A four-state model of the double occupancy of N1 in thioformamide, bounded by hand

Thioformamide, CH₃NS, is the planar all-trans zigzag NH₂–CH–S, numbered 1 to 3 in that order. Its chain bonds lie in the yz plane at ±30° to +y, with the even atoms towards +z, and all its angles are 120°. It has N1–C2 = 1.34, C2–S3 = 1.65, N–H = 1.01 and C–H = 1.09 Å. Take the Coulomb Hamiltonian Ĥ of 4 π electrons (28 more are frozen) in 3 orbitals: π₁² π₂² of Hartree–Fock (RHF) in cc-pVDZ, and the virtual π combination closest to the STO-3G space. A is the double occupancy of N1, n↑n↓ in its atomic π orbital. Atomic orbitals are the valence STO-3G functions, projected on the active orbitals and Löwdin-orthogonalized.

Keep only the RHF determinant Φ and the normalized parts π₂² → π₃² of ĤΦ, π₁ → π₃ of AΦ and π₁² → π₃² of ĤΦ. In that order, rounding defines a finite model. With rows separated by semicolons, the energy above Φ's, in 0.01 Eh, is
H = [0, 8, 0, 8; 8, 70, −7, 8; 0, −7, 51, −13; 8, 8, −13, 102],
and A = 0.7364 + 0.01B, with
B = [0, 3, 37, 9; 3, −12, −9, 14; 37, −9, −34, 15; 9, 14, 15, −61].
Enclose ⟨B⟩ in the lowest eigenvector ψ of H, whose eigenvalue is E₀. Bounds are rounded outwards.

The bounds on s² and 2sΔ, and the second proof's energy U, are rounded up before they are used. Widths and the percentage come from the printed numbers.

Without its first row and column, H has Gershgorin discs that start at 70 − 7 − 8 = 55, 51 − 7 − 13 = 31 and 102 − 8 − 13 = 81. By interlacing, its second eigenvalue is at least β = 31. The discs of B give −99 ≤ B ≤ 49. A trial vector with mean energy U and variance σ² is within an angle of ψ whose sine s obeys s² ≤ σ²/(σ² + (β − U)²). If B has mean b and variance Δ² in it, splitting ψ along and across it gives b − 2sΔ − s²(b + 99) ≤ ⟨B⟩ ≤ b + 2sΔ + s²(49 − b).

Φ itself has U = b = 0, σ² = 8² + 8² = 128 and Δ² = 3² + 37² + 9² = 1459. So s² ≤ 128/(128 + 31²) ≈ 0.118, 2sΔ ≤ 26.3, and ⟨B⟩ lies in [−38, 33].

First-order perturbation theory gives (1, −8/70, 0/51, −8/102), and 20 times that rounds to v = (20, −2, 0, −2). Then v·v = 408, Hv = (−32, 4, 40, −60) and Bv = (−24, 56, 728, 274), so U = −528/408 ≈ −1.2941, σ² = 6240/408 − U² ≈ 13.619, b = −1140/408 ≈ −2.794 and Δ² = 608772/408 − b² ≈ 1484. So s² ≤ 13.619/(13.619 + 32.294²) ≈ 0.0129, 2sΔ ≤ 8.76, and ⟨B⟩ lies in [−13, 7].

Correcting each entry but the first by its residual over H_ii − U gives (20, −2 − 1.4/71.3, −40/52.3, −2 + 62.6/103.3), and 5 times that rounds to v = (100, −10, −4, −7). Then v·v = 10165, Hv = (−136, 72, −43, 58) and Bv = (−241, 358, 3821, 1127), so U = −14554/10165 ≈ −1.431776, σ² = 28893/10165 − U² ≈ 0.79242, b = −50853/10165 ≈ −5.003 and Δ² = 16056415/10165 − b² ≈ 1555. So s² ≤ 0.79242/(0.79242 + 32.432²) ≈ 0.000753, 2sΔ ≤ 2.17, and ⟨B⟩ lies in [−7.3, −2.7].

A second proof needs no gap. If H + λB − L is positive, its mean in ψ gives λ⟨B⟩ ≥ L − E₀ ≥ L − U, with U = −1.4317 from the last v. Each L is just under the lowest eigenvalue of H + λB, found numerically, at the best of 12 round λ of each sign. For λ = 0.02 and L = −1.5446 that matrix is [1.5446, 8.06, 0.74, 8.18; 8.06, 71.3046, −7.18, 8.28; 0.74, −7.18, 51.8646, −12.7; 8.18, 8.28, −12.7, 102.3246]. Eliminating from the last row up, exactly but shown rounded, leaves [0.89068, 7.39808, 1.75526; 7.39808, 70.63459, −6.15233; 1.75526, −6.15233, 50.28834], then [0.82941, 7.61282; 7.61282, 69.88191], and finally 0.82941 − 7.61282²/69.88191 ≈ 8×10⁻⁵. All pivots are positive, so ⟨B⟩ ≥ (−1.5446 + 1.4317)/0.02 = −5.645.

For λ = −0.02 and L = −1.3625 that matrix is [1.3625, 7.94, −0.74, 7.82; 7.94, 71.6025, −6.82, 7.72; −0.74, −6.82, 53.0425, −13.3; 7.82, 7.72, −13.3, 104.5825]. Eliminating from the last row up, exactly but shown rounded, leaves [0.77777, 7.36275, 0.25449; 7.36275, 71.03263, −5.83823; 0.25449, −5.83823, 51.35111], then [0.77651, 7.39168; 7.39168, 70.36887], and finally 0.77651 − 7.39168²/70.36887 ≈ 7×10⁻⁵. All pivots are positive, so ⟨B⟩ ≤ (−1.3625 + 1.4317)/(−0.02) = −3.46.

The second proof's interval is 2.1 times narrower than the first proof's best. Together they put ⟨B⟩ in [−5.645, −3.46], and this model's ⟨A⟩ in [0.67995, 0.7018]. Diagonalization (uncertified) gives E₀ = −1.4408, a second eigenvalue of 47.0 against β = 31, and ⟨B⟩ = −4.547, of whose size the width is 48%. With all ¹A′ states of these orbitals, ⟨A⟩ would be 0.713; the bounds cover neither the truncation nor the rounding.